Solvable potentials from below for a Hulthén potential with exponential terms

A particle in three dimensions has H = −∇² + V with V = −16/(e^r − 1) − 2e^(−2r) (ħ²/2m = 1). E₀ < E₁ < … are its levels among s states. Bound the first levels from below, each by its own solvable potential, and enclose the spacing E₁ − E₀.

Bounds are rounded outwards (lower ones down, upper ones up). Percentages and bounds on E₁ − E₀ come from the rounded numbers as printed.

On u = rψ, with u(0) = 0, H acts as −u″ + Vu. Put z = 1 − e^(−r) ∈ (0, 1), so that z′ = 1 − z and V = −16/z + 14 + 4z − 2z².

By the min–max principle, V ≥ V₀ + C everywhere puts each level at least C above the matching level of V₀. The best V₀ can differ for each n.

Level n = 0. The Hulthén potential V₀ = −401/(25z) has levels eₙ = −(401/25 + (n + 1)²)²/(2n + 2)² while (n + 1)² < 401/25, and a continuum from −401/25. Since
  z(V − V₀ − 591/40) = 1/25 − 31z/40 + 4z² − 2z³ = (z − 1/10)²(239/80 − 2z) + (49/80)(z − 9/70)² ≥ 0
min–max gives E₀ ≥ −45369/625 + 591/40 = −289077/5000.

Level n = 1. The Hulthén potential V₀ = −49/(3z) has levels eₙ = −(49/3 + (n + 1)²)²/(2n + 2)² while (n + 1)² < 49/3, and a continuum from −49/3. Since
  z(V − V₀ − 161/10) = 1/3 − 21z/10 + 4z² − 2z³ = (z − 3/8)²(1957/880 − 2z) + (243/880)(z − 59/216)² ≥ 0
min–max gives E₁ ≥ −3721/144 + 161/10 = −7013/720.

Level n = 2. The Hulthén potential V₀ = −33/(2z) has levels eₙ = −(33/2 + (n + 1)²)²/(2n + 2)² while (n + 1)² < 33/2, and a continuum from −33/2. Since
  z(V − V₀ − 33/2) = 1/2 − 5z/2 + 4z² − 2z³ = 2(1 − z)(z − 1/2)² ≥ 0
min–max gives E₂ ≥ −289/16 + 33/2 = −25/16.

Upper bounds. The eigenvalues of H on any two-dimensional subspace, its Ritz values, lie above E₀ and E₁ in turn. Take φ = z e^(−3r) and the orthogonal χ = (z − 1/3)φ. Matrix elements are taken as (g, Hh) = ∫(g′h′ + Vgh). Averaging over the normalized φ², ⟨zⁿ⁺¹⟩/⟨zⁿ⟩ = (n + 3)/(n + 9), so ⟨1/z²⟩ = 28, ⟨1/z⟩ = 4, ⟨z⟩ = 1/3, ⟨z²⟩ = 2/15, ⟨z³⟩ = 2/33 and ⟨z⁴⟩ = 1/33. Then
  (φ, Hφ) = ⟨1/z² − 24/z + 30 + 4z − 2z²⟩ = 28 − 96 + 30 + 4/3 − 4/15 = −554/15
  (φ, Hχ) = ⟨−1/(3z²) + 10/z − 39 + 98z/3 + 14z²/3 − 2z³⟩ = −28/3 + 40 − 39 + 98/9 + 28/45 − 4/33 = 1513/495
  (χ, Hχ) = ⟨1/(9z²) − 4/z + 80/3 − 524z/9 + 325z²/9 + 16z³/3 − 2z⁴⟩ = 28/9 − 16 + 80/3 − 524/27 + 130/27 + 32/99 − 2/33 = −164/297
  ‖χ‖² = ⟨1/9 − 2z/3 + z²⟩ = 1/9 − 2/9 + 2/15 = 1/45
The Ritz values solve (E + 554/15)(E + 820/33) = 2289169/5445, so E₀ ≤ −1699/55 − √((997/165)² + 2289169/5445) < −52.26 and E₁ ≤ −1699/55 + √((997/165)² + 2289169/5445) < −9.51.

So −57.82 ≤ E₀ ≤ −52.26 and −9.75 ≤ E₁ ≤ −9.51, which gives 42.51 ≤ E₁ − E₀ ≤ 48.31. Numerically (not certified) the levels are −57.655, −9.521 and −1.478, so the lower bounds −57.82, −9.75 and −1.57 miss by 0.34%, 0.48% and 0.19% of the first spacing.